Random springs in a harmonic face-centred cubic lattice: the zero-point energy

Atoms of mass 1 on the infinite face-centred cubic lattice have one displacement x each. A site has 12 neighbours. A bond costs ½K(x_i − x_j)², with K = 1. Independently, with probability 1/3, each bond has its stiffness multiplied by 4.
Bound the quantum ground-state energy per atom, e, with ħ = 1.

Bounds and ranges, including those in percent, are rounded outwards (lower ends down, upper ends up). Gaps and other percentages come from the printed bounds.

Let ξ = 1 or 4 be the factor on a bond's stiffness, so that ξ_k = ⟨ξᵏ⟩ = 2, 6, 22, 86. With D the force-constant matrix in mass-weighted coordinates, e = ½ tr √D per atom. This is 1.7066 to 1.7067 if every ξ = 1, and 3.4132 to 3.4133 if every ξ = 4. It is jointly concave in the ξ's and, as a trace norm, jointly convex in their square roots. By Jensen's inequality, the uniform crystal with ξ = 2 gives e ≤ 2.414, and that with ξ = 16/9 = ⟨√ξ⟩² gives e ≥ 2.275. The latter is also the energy of two pure domains, up to rounding.

At most μ₀ = 1 mode per atom can have ω > 0. The moments μ_k = tr Dᵏ per atom are sums over closed walks on the springs. Staying on one has the weight K(1/m_i + 1/m_j), and stepping to another at the same atom ±K/m. Using one bond j times brings a factor ξ_j:
μ₁ = 12ξ₁ = 24
μ₂ = 24ξ₂ + 132ξ₁² = 672
μ₃ = 48ξ₃ + 792ξ₁ξ₂ + 1272ξ₁³ = 20736
μ₄ = 96ξ₄ + 2112ξ₁ξ₃ + 1188ξ₂² + 15720ξ₁²ξ₂ + 10224ξ₁⁴ = 684816

Now 2e sums ω over the modes, and μ_k sums ω²ᵏ. By Hölder's inequality, e ≤ ½√(μ₀μ₁) ≤ 2.4495 and e ≥ ½√(μ₁³/μ₂) ≥ 2.2677. Polynomials that are nonnegative for ω ≥ 0 and have no odd power beyond ω, summed over the modes, do better:
(ω − 4)²(ω − 6)²(ω² + 20ω + 124) = ω⁶ − 128ω⁴ + 9328ω² − 48000ω + 71424 ≥ 0, so 96000e ≤ 71424μ₀ + 9328μ₁ − 128μ₂ + μ₃, or e ≤ 2.3960.
ω(ω − 4)²(ω − 6)²(31ω³ + 620ω² + 4444ω + 12000) = 31ω⁸ − 3368ω⁶ + 137968ω⁴ − 3200256ω² + 6912000ω ≥ 0, so 13824000e ≥ 3200256μ₁ − 137968μ₂ + 3368μ₃ − 31μ₄, or e ≥ 2.3655.

Such polynomials with n double roots need the moments up to μ_2n, and the best roots are Gauss nodes. The moments are exact, from an expansion in the fluctuations of ξ with the listed number of terms.
n | μ_2n/μ_(2n−1) | terms | e ≥ | e ≤ | gap/upper bound | seconds from n − 1 to n
2 | 33.0 | 877 | 2.3672 | 2.3956 | 1.2% | 0.004
3 | 36.1 | 21265 | 2.3819 | 2.3905 | 0.36% | 0.04
4 | 38.1 | 498370 | 2.3858 | 2.3893 | 0.15% | 2
In all, 2.3858 ≤ e ≤ 2.3893.

The random mixture lies 4.8% to 5.1% above two pure domains. At other probabilities, with n = 3:
probability | μ₁ | μ₂ | e ≥ | e ≤ | excess over domains
0.1 | 15.6 | 283.08 | 1.9225 | 1.9303 | 2.4% to 2.9%
0.25 | 21 | 518.25 | 2.2258 | 2.2345 | 4.3% to 4.8%
0.5 | 30 | 1029 | 2.6715 | 2.6795 | 4.3% to 4.7%
0.75 | 39 | 1688.25 | 3.0607 | 3.0676 | 2.4% to 2.8%
0.9 | 44.4 | 2155.08 | 3.2738 | 3.2800 | 0.9% to 1.2%